Magnetization curves of an Ising model on the honeycomb lattice, with J₁, J₂, J₃, J₄ and J₅

The infinite honeycomb lattice consists of the integer points (x, y) with x − y not divisible by 3, with metric R² = x² + xy + y². Each site has a spin σ = ±1, and H = Σ J σᵢσⱼ, counting each pair once, with couplings labelled by symmetry class.

class | R² | example | pairs per site
1 | 1 | (1,0) to (0,1) | 3/2
2 | 3 | (2,0) to (0,1) | 3
3 | 4 | (−1,0) to (1,0) | 3/2
4 | 7 | (−2,0) to (0,1) | 3
5 | 9 | (−2,0) to (1,0) | 3

Bound the least energy per site E₀ at each magnetization M from 0 to 1, for (J₁, J₂, J₃, J₄, J₅) = (5, 3, −3, 1, 1), (4, 1, 2, −1, −1), (10, 4, 3, 2, 1) and (8, 3, 5, 8, 1).

With spatial averages M = ⟨σ⟩ and C = ⟨σᵢσⱼ⟩, the energy per site is E = (3/2)J₁C₁ + 3J₂C₂ + (3/2)J₃C₃ + 3J₄C₄ + 3J₅C₅. An inequality that holds in every state of a small cluster can be averaged over all the cluster's symmetry images. That makes it a linear constraint on these moments in any configuration, periodic or not. Below, a, b, c, … are the values on a cluster's sites, in order, and brackets give the classes of their pairs. Coexisting domains of two structures attain the chord between their points (M, E). Kanamori's method proves a chord to be E₀ by writing E minus the chord as a sum of nonnegative terms.

For (5, 3, −3, 1, 1), E = (15/2)C₁ + 9C₂ − (9/2)C₃ + 3C₄ + 3C₅. A search of periodic cells suggests these structures, with moments (M, C₁, C₂, C₃, C₄, C₅):
I: σ = −1 only where x + y ≡ 0 mod 2 (4-site cell); (0, −1/3, −1/3, 1, −1/3, −1/3); E = −12
II: σ = −1 only at (0,1), (2,1), with periods (2,2), (−2,4) (8-site 2×2 cell); (1/2, 0, 0, 1, 0, 0); E = −9/2
III: σ = +1 everywhere; (1, 1, 1, 1, 1, 1); E = 18

On the triangle a (−1,0), b (2,0), c (0,2) [bc in class 3; ac in 4; ab in 5], ⟨(a+b−c)²⟩ = 3 − 2C₃ − 2C₄ + 2C₅ ≥ 1, as the sum is odd, so L₁ = 1 − C₃ − C₄ + C₅ ≥ 0.
On the right triangle a (−1,0), b (1,0), c (0,1) [bc in 1; ac in 2; ab in 3], (b+c−a)² ≥ 1 gives L₂ = 1 + C₁ − C₂ − C₃ ≥ 0.
On a (0,−1), b (1,0), c (2,0), d (−1,1) [bc in 1; ab, ad, bd in 2; ac, cd in 4], ⟨(a+b+c+d−1)²⟩ = 5 − 8M + 2C₁ + 6C₂ + 4C₄ ≥ 1, so L₃ = 2 − 4M + C₁ + 3C₂ + 2C₄ ≥ 0.
On the parallelogram a (1,0), b (2,0), c (−1,1), d (0,1) [ab, ad, cd in 1; ac, bd in 2; bc in 4], ⟨(a+b+c+d−1)²⟩ = 5 − 8M + 6C₁ + 4C₂ + 2C₄ ≥ 1, so L₄ = 2 − 4M + 3C₁ + 2C₂ + C₄ ≥ 0.
Chord I–II is exact, as E − (15M − 12) = 3L₁ + (3/4)L₂ + (9/4)L₃ + (3/2)L₄ + (3/4)(1 − C₃) ≥ 0.
On (−2,0), (0,1) [in class 4], L₅ = ⟨(1−a)(1−b)⟩ = 1 − 2M + C₄ ≥ 0.
On (2,0), (0,1) [in class 2], L₆ = ⟨(1−a)(1−b)⟩ = 1 − 2M + C₂ ≥ 0.
On (1,0), (0,1) [in class 1], L₇ = ⟨(1−a)(1−b)⟩ = 1 − 2M + C₁ ≥ 0.
Chord II–III is exact, as E − (45M − 27) = 3L₁ + 6L₅ + 9L₆ + (15/2)L₇ + (3/2)(1 − C₃) ≥ 0.

So in a field, with energy E − hM, M = 0 for 0 < h < 15, M = 1/2 for 15 < h < 45 and M = 1 for h > 45. A linear program at fixed M also bounds E₀, starting from the range that the one-site moment leaves each term alone (Fréchet's inequalities). The table gives its bound at the M of I and II as larger clusters are admitted, and the worst gap there, relative to the 12 by which I beats a random arrangement with the same M, which has E = 0.

M | 0 | 1/2 | gap
each term alone (Fréchet) | −27 | −9/2 | 125%
plus L on ≤ 3 sites | −27 | −9/2 | 125%
plus L on ≤ 4 sites | −12 | −9/2 | 0

For (4, 1, 2, −1, −1), E = 6C₁ + 3C₂ + 3C₃ − 3C₄ − 3C₅. The candidates are:
IV: σ = −1 only where x − y ≡ 2 mod 3 (2-site cell); (0, −1, 1, −1, −1, 1); E = −6
V: σ = −1 only at (1,0), (0,2), with periods (3,0), (0,3) (6-site √3×√3 cell); (1/3, −1/3, 1/3, −1/3, −1/3, 1); E = −4
VI: σ = −1 only at (1,0), with periods (3,0), (0,3) (6-site √3×√3 cell); (2/3, 1/3, 1/3, 1/3, 1/3, 1); E = 0
III: M = 1, E = 6

On the rectangle a (0,−1), b (−1,0), c (1,0), d (0,1) [ab, cd in 1; ac, bd in 2; ad, bc in 3], ⟨(a+b+c+d−1)²⟩ = 5 − 8M + 4C₁ + 4C₂ + 4C₃ ≥ 1, so L₈ = 1 − 2M + C₁ + C₂ + C₃ ≥ 0.
On a (1,0), b (2,0), c (0,1), d (3,1), e (1,3) [ab, ac in 1; bc, bd in 2; de in 3; ad, be, ce in 4; ae, cd in 5], ⟨(a+b+c−d−e)²⟩ = 5 + 4C₁ + 2C₃ − 6C₄ − 4C₅ ≥ 1, so L₉ = 2 + 2C₁ + C₃ − 3C₄ − 2C₅ ≥ 0.
Chord IV–V is exact, as E − (6M − 6) = (3/5)L₄ + (9/5)L₈ + (6/5)L₉ + (3/5)(1 − C₅) ≥ 0.
On (−1,0), (1,0) [in class 3], L₁₀ = ⟨(1−a)(1−b)⟩ = 1 − 2M + C₃ ≥ 0.
On a (1,−1), b (1,0), c (2,0), d (−1,1), e (0,1), f (0,2) [ab, bc, be, de, ef in 1; ac, ae, bd, bf, ce, df in 2; ad, cf in 3; af, cd in 4], ⟨(a+b+c+d+e+f−3)²⟩ = 15 − 36M + 10C₁ + 12C₂ + 4C₃ + 4C₄ ≥ 1, so L₁₁ = 7 − 18M + 5C₁ + 6C₂ + 2C₃ + 2C₄ ≥ 0.
Chord V–VI is exact, as E − (12M − 8) = (1/2)L₅ + (1/2)L₇ + (3/2)L₉ + (1/2)L₁₀ + (1/2)L₁₁ ≥ 0.
Chord VI–III is exact, as E − (18M − 12) = (3/2)L₅ + 3L₆ + 3L₇ + (3/2)L₉ + (3/2)L₁₀ ≥ 0.
So M = 0 for 0 < h < 6, M = 1/3 for 6 < h < 12, M = 2/3 for 12 < h < 18 and M = 1 for h > 18. At M = 0 the linear program's bound, with Fréchet's inequalities always kept, drops from −6 to −48/7 without L₄, −78/11 without L₈ and −12 without L₉. No other single L matters there.

For (10, 4, 3, 2, 1), E = 15C₁ + 12C₂ + (9/2)C₃ + 6C₄ + 3C₅. The candidates are:
IV: M = 0, E = −21/2
VII: σ = −1 only at (0,1), (3,1), (1,2), with periods (2,2), (−2,4) (8-site 2×2 cell); (1/4, −1/2, 1/2, −1/2, −1/2, 1/2); E = −21/4
II: M = 1/2, E = 9/2
VIII: σ = −1 only at (1,0), with periods (2,2), (−2,4) (8-site 2×2 cell); (3/4, 1/2, 1/2, 1/2, 1/2, 1/2); E = 81/4
III: M = 1, E = 81/2

On a (1,0), b (0,1), c (3,1), d (0,2) [ab, bd in 1; ad in 2; ac, cd in 4; bc in 5], ⟨(a+b+c+d−1)²⟩ = 5 − 8M + 4C₁ + 2C₂ + 4C₄ + 2C₅ ≥ 1, so L₁₂ = 2 − 4M + 2C₁ + C₂ + 2C₄ + C₅ ≥ 0.
On the regular hexagon a (1,0), b (2,0), c (0,1), d (2,1), e (0,2), f (1,2) [ab, ac, bd, ce, df, ef in 1; ad, ae, bc, bf, cf, de in 2; af, be, cd in 3], ⟨(a+b+c+d+e+f−1)²⟩ = 7 − 12M + 12C₁ + 12C₂ + 6C₃ ≥ 1, so L₁₃ = 1 − 2M + 2C₁ + 2C₂ + C₃ ≥ 0.
Chord IV–VII is exact, as E − (21M − 21/2) = 3L₁₂ + (9/2)L₁₃ ≥ 0.
On a (0,−1), b (1,−1), c (−1,0), d (1,0), e (2,0), f (−1,1), g (0,1), k (0,2), add these lines, whose means follow the arrows:
  −3(a + b + c + d + e + f + g + k) → −24M
  ab + ac + bd + cf + de + dg + fg + gk → 8C₁
  ad + af + bc + be + bg + cg + df + dk + eg + fk → 10C₂
  ag + bf + cd + ek → 4C₃
  ae + bk + ck + ef → 4C₄
  ak + ce → 2C₅
Over 2⁸ states the least sum is −8, so L₁₄ = 4 − 12M + 4C₁ + 5C₂ + 2C₃ + 2C₄ + C₅ ≥ 0.
Chord VII–II is exact, as E − (39M − 15) = (9/2)L₇ + (3/4)L₁₂ + (9/4)L₁₄ ≥ 0.
On (−2,0), (1,0) [in class 5], L₁₅ = ⟨(1−a)(1−b)⟩ = 1 − 2M + C₅ ≥ 0.
On the sites of L₁₄, add:
  −5(a + b + c + d + e + f + g + k) → −40M
  ab + ac + bd + cf + de + dg + fg + gk → 8C₁
  ad + af + bc + be + bg + cg + df + dk + eg + fk → 10C₂
  ag + bf + cd + ek → 4C₃
  ae + bk + ck + ef → 4C₄
  ak + ce → 2C₅
Over 2⁸ states the least sum is −16, so L₁₆ = 8 − 20M + 4C₁ + 5C₂ + 2C₃ + 2C₄ + C₅ ≥ 0.
Chord II–VIII is exact, as E − (63M − 27) = (3/2)L₅ + (3/4)L₆ + 6L₇ + (3/4)L₁₅ + (9/4)L₁₆ ≥ 0.
Chord VIII–III is exact, as E − (81M − 81/2) = 6L₅ + 12L₆ + 15L₇ + (9/2)L₁₀ + 3L₁₅ ≥ 0.
So M = 0 for 0 < h < 21, M = 1/4 for 21 < h < 39, M = 1/2 for 39 < h < 63, M = 3/4 for 63 < h < 81 and M = 1 for h > 81. At M = 0 the linear program's bound drops from −21/2 to −33/2 without L₁₂ and −111/8 without L₁₃. No other single L matters there.

For (8, 3, 5, 8, 1), E = 12C₁ + 9C₂ + (15/2)C₃ + 24C₄ + 3C₅. The candidates are:
IV: M = 0, E = −63/2
VII: M = 1/4, E = −63/4
IX: σ = −1 only where x − y ≡ 2 mod 6 (4-site cell); (1/2, 0, 1/3, 0, 0, 1/3); E = 4
VIII: M = 3/4, E = 111/4
III: M = 1, E = 111/2

Chord IV–VII is exact, as E − (63M − 63/2) = 18L₅ + (9/2)L₁₀ + 3L₁₂ + 3L₁₃ ≥ 0.
On a (1,0), b (2,0), c (4,0), d (0,1), e (2,1), f (3,1), g (0,2), k (1,2), l (1,3), add:
  −5(c + g) − 8(a + e + f + k + l) − 9(b + d) → −68M
  3(ab + ad + be) + 2(cf + dg + ef + ek + gk + kl) → 21C₁
  2(ae + bd + bf + bk + dk + el + fk) + ag + ce + eg + gl → 18C₂
  3de + 2(ak + bc + fl) → 9C₃
  3(bl + dl) + 2(af + ck + fg) → 12C₄
  2(al + df) + ac + cl → 6C₅
Over 2⁹ states the least sum is −26, so L₁₇ = 26 − 68M + 21C₁ + 18C₂ + 9C₃ + 12C₄ + 6C₅ ≥ 0.
Chord VII–IX is exact, as E − (79M − 71/2) = 18L₅ + (3/2)L₇ + 3L₁₀ + (1/2)L₁₇ ≥ 0.
On a (0,−1), b (1,−1), c (3,−1), d (1,0), e (2,0), f (0,1), g (0,2) [ab, bd, ce, de, df, fg in 1; ad, be, bf, cd, dg, ef in 2; af, bc, eg in 3; ae, bg, cf in 4; ac, ag, cg in 5], ⟨(a+b+c+d+e+f+g−4)²⟩ = 23 − 56M + 12C₁ + 12C₂ + 6C₃ + 6C₄ + 6C₅ ≥ 1, so L₁₈ = 11 − 28M + 6C₁ + 6C₂ + 3C₃ + 3C₄ + 3C₅ ≥ 0.
On a (0,−1), b (1,−1), c (3,−1), d (−1,0), e (1,0), f (2,0), g (−1,1), k (0,1), l (2,1), m (0,2), o (1,2), add:
  −5(a + d) − 6(c + g + l + o) − 10(b + e + f + k + m) → −84M
  2(be + ef + ek + km) + ab + ad + cf + dg + fl + gk + lo + mo → 16C₁
  2(bf + bk + em + fk) + ae + bd + ce + cl + dk + eg + el + fo + gm + ko + lm → 19C₂
  2fm + ak + bc + bg + de + eo + kl → 8C₃
  2bm + af + bl + ck + co + dm + fg + go → 9C₄
  ac + am + bo + cm + df + gl → 6C₅
Over 2¹¹ states the least sum is −34, so L₁₉ = 34 − 84M + 16C₁ + 19C₂ + 8C₃ + 9C₄ + 6C₅ ≥ 0.
Chord IX–VIII is not proved: E − (95M − 1483/34) = (336/17)L₅ + (72/17)L₇ + (123/34)L₁₀ + (3/17)L₁₆ + (4/17)L₁₈ + (6/17)L₁₉ ≥ 0 falls 2/17 short, at moments (10/17, 3/17, 7/17, 3/17, 3/17, 5/17) for which no structure was found.
Chord VIII–III is exact, as E − (111M − 111/2) = 24L₅ + 9L₆ + 12L₇ + (15/2)L₁₀ + 3L₁₅ ≥ 0.
So M = 0 for 0 < h < 63, M = 1/4 for 63 < h < 79 and M = 1 for h > 111. This leaves out the structures next to an unproved chord. At M = 0 the linear program's bound drops from −63/2 to −71/2 without L₁₂. No other single L matters there.

The searches whose results were kept took 1 s.